Three strictly correlated electrons in a power-law cloud with a dome-shaped core

In continuous three-dimensional space, three electrons have a density ρ that is the sum of a part ∝ (1 − r²/4) for r < 2, holding 2, and a part ∝ (1 + r²/36)⁻⁴, holding 1. Pairs at distance d repel with w = exp(−d/5)/d. V is the least mean repulsion of any plan, a joint distribution of the 3 positions with density ρ.

Bounds on V are rounded outwards (lower ones down, upper ones up), and percentages come from the printed numbers unless stated otherwise.

A first bound uses only ∫r²ρ = 2·(12/7) + 1·36 = 276/7. As Σ_{i<j} d² = 3Σ|r_i|² − |Σr_i|², the mean d² of the 3 pairs is at most 1·(276/7) ≈ 39.4, and since w is falling and convex in d², V is at least 3 times w at that d²: V ≥ 0.136.

Upper bounds. The mean number N(r) within r is 1, 2 at r = 1.27, 1.84. Cut ρ into 1200 thin shells of equal weight, deal them into 400 equally likely configurations, optimize each one's angles and rotate it at random. Placing electrons at N(r) = t, 1 + t, 2 + t for 0 < t < 1 gives V ≤ 0.4737, the zigzag t, 2 − t, 2 + t gives 0.4514, and annealing the deal gives 0.4405 (3 s).

Lower bounds. Suppose w ≥ g = u(r) + u(r′) + Σ_{l≤L} K_l(r, r′) P_l(cos θ) at all radii and mutual angles θ, where each kernel K_l is positive semidefinite. Summed over all pairs and self-pairs, its term is a sum of squared multipole moments, which average at least those of ρ (zero for l > 0). So V ≥ 2∫ρu + ½∬ρρK₀ − ½Σ∫ρK_l(r, r). A semidefinite program finds g in 18 radial splines, and interval arithmetic checks it everywhere, lowering it slightly where needed. Gaps to the best plan are relative to its repulsion:
L | unknowns | V ≥ | gap | time | g at r = r′ = 1.5
0 | 171 | 0.3820 | 13% | 5 s | 0.182
1 | 342 | 0.4373 | 0.73% | 6 s | 0.283 + 0.109 cos θ
2 | 513 | no gain | 0.73% | 9 s | 0.283 + 0.109 cos θ
3 | 684 | 0.4374 | 0.70% | 12 s | 0.282 + 0.108 cos θ
Terms of g under 0.0005 in size are left out.

So 0.4374 ≤ V ≤ 0.4405. What follows is uncertified. In the best plan, multipole fluctuations account for 9% of the unrounded gap (l = 0) and 10% (l = 1). The rest is any other l, w − g on the plan's pairs, and discretization.

The bound's derivative approximates the Kantorovich potential v = δV/δρ; a trap −v would balance the repulsion. The last three columns are averages over the best plan, for an electron at r and for the count within r:
r | N(r) | ρ | v − v(7) | outward force | distance to nearest neighbour | count's variance
0.7 | 0.20 | 0.13 | 0.611 | 0.17 | 2.3 | 0.16
1 | 0.55 | 0.12 | 0.558 | 0.18 | 2.3 | 0.25
1.2 | 0.87 | 0.099 | 0.521 | 0.18 | 2.3 | 0.35
1.4 | 1.25 | 0.079 | 0.483 | 0.19 | 2.3 | 0.55
1.5 | 1.44 | 0.068 | 0.464 | 0.19 | 2.6 | 0.42
1.7 | 1.80 | 0.044 | 0.425 | 0.19 | 2.7 | 0.17
2 | 2.10 | 0.0025 | 0.368 | 0.17 | 2.6 | 0.26
3.8 | 2.39 | 0.00097 | 0.145 | 0.085 | 3.8 | 0.24
7 | 2.80 | 0.00012 | 0 | 0.022 | 7.0 | 0.16

How closely the rounded series for g follow w at r = r′ = 1.5:
θ | w | L = 1 | L = 2 | L = 3
15° | 2.361 | 0.388 | 0.388 | 0.386
30° | 1.103 | 0.377 | 0.377 | 0.376
45° | 0.692 | 0.360 | 0.360 | 0.358
60° | 0.494 | 0.338 | 0.338 | 0.336
75° | 0.380 | 0.311 | 0.311 | 0.310
90° | 0.308 | 0.283 | 0.283 | 0.282
105° | 0.261 | 0.255 | 0.255 | 0.254
120° | 0.229 | 0.229 | 0.229 | 0.228
150° | 0.193 | 0.189 | 0.189 | 0.188
180° | 0.183 | 0.174 | 0.174 | 0.174

Each program's dual is a relaxed pair distribution. In any plan 3 + 2⟨Σ_{i<j} P_l(cos θ)⟩ is a mean square, but these distributions need to keep it nonnegative only for l ≤ L:
l | L = 1 | L = 2 | L = 3 | plan
1 | 0.5 | 0.5 | 0.5 | 0.4
2 | 3.0 | 3.0 | 2.9 | 2.9
3 | 3 | 3 | 3 | 2.9
4 | 3 | 3 | 3 | 4
5 | 2.5 | 2.4 | 2.5 | 2.0
6 | 4 | 4 | 4 | 4

Some of the plan's configurations, as radii and angles from the outermost, with their repulsion before rounding:
3.5 at 0°, 1.9 at 124°, 0.55 at 88°: repulsion 0.469
4.8 at 0°, 1.5 at 113°, 0.80 at 83°: repulsion 0.421
6.4 at 0°, 1.3 at 105°, 0.97 at 84°: repulsion 0.361
9.3 at 0°, 1.2 at 94°, 1.1 at 89°: repulsion 0.315
3.4 at 0°, 1.3 at 107°, 1.2 at 106°: repulsion 0.494